Intensity-dependent Rabi model: can a converged truncation be trusted?

A doublet (σz = ±1, σ₊ = σ₋† = |↑⟩⟨↓|) couples to an untruncated oscillator a. In units of a's quantum,
H = a†a + 2.5σz + 0.55(a√(a†a) + √(a†a)a†)(σ₊ + σ₋).
Among the states that H connects to |0,↓⟩ (no quanta), the lowest level seems to settle when a few are kept. Is that plateau the sector's ground energy?

Bounds are rounded outwards (lower ones down, upper ones up).

a√(a†a)σ₊ annihilates |0,↓⟩, and √(a†a)a†σ₊ and √(a†a)a†σ₋ alternately generate |0,↓⟩, |1,↑⟩, |2,↓⟩, |3,↑⟩, |4,↓⟩, …. In this chain d(n) = ⟨n|H|n⟩ and β(n) = ⟨n−1|H|n⟩², counting sites from 0.
|2j,↓⟩: d(2j) = 2j − 2.5, β(2j) = 0.3025(2j)².
|2j+1,↑⟩: d(2j+1) = (2j+1) + 2.5 = 2j + 3.5, β(2j+1) = 0.3025(2j+1)².
Thus d = −2.5, 3.5, −0.5, 5.5, 1.5, 7.5, 3.5, 9.5, … and β = 0, 0.3025, 1.21, 2.7225, 4.84, 7.5625, 10.89, 14.8225, ….

Cut after sites 1, 2, 3, 4, 6 and 8, the chain gives the upper bounds −2.549999, −2.555335, −2.556516, −2.556776, −2.556875 and −2.556886.

Further along, a flat wave of alternating sign has about this energy:
n | (d(n) + d(n+1))/2 | β(n+1) | β(n+2) | mean d minus both √β
2 | 2.5 | 2.7225 | 4.84 | −1.35
4 | 4.5 | 7.5625 | 10.89 | −1.55
10 | 10.5 | 36.6025 | 43.56 | −2.15
20 | 20.5 | 133.4025 | 146.41 | −3.15
40 | 40.5 | 508.5025 | 533.61 | −5.15
100 | 100.5 | 3085.8025 | 3147.21 | −11.2
200 | 200.5 | 12221.3025 | 12343.21 | −21.2

Far out, d grows as 2j and √β as 1.1j. Put the amplitudes 1, −1, … on the 20 sites from n = 2j, which have 19 links between them. The energy is (Σd − 2Σ√β)/20:
j | Σd | Σ√β ≥ | energy ≤
5 | 390 | 209 | −1.4
25 | 1190 | 627 | −3.2
50 | 2190 | 1149.5 | −5.4
100 | 4190 | 2194.5 | −9.9
500 | 20190 | 10554.5 | −45.9
Its leading term is (2 − 38·1.1/20)j ≈ −0.0900j, which tends to −∞. So H has no lower bound in this sector, and −2.556886 is not a ground-state energy.

Longer cuts give −2.556890 after site 30, −4.25 after site 50 and −8 after site 100.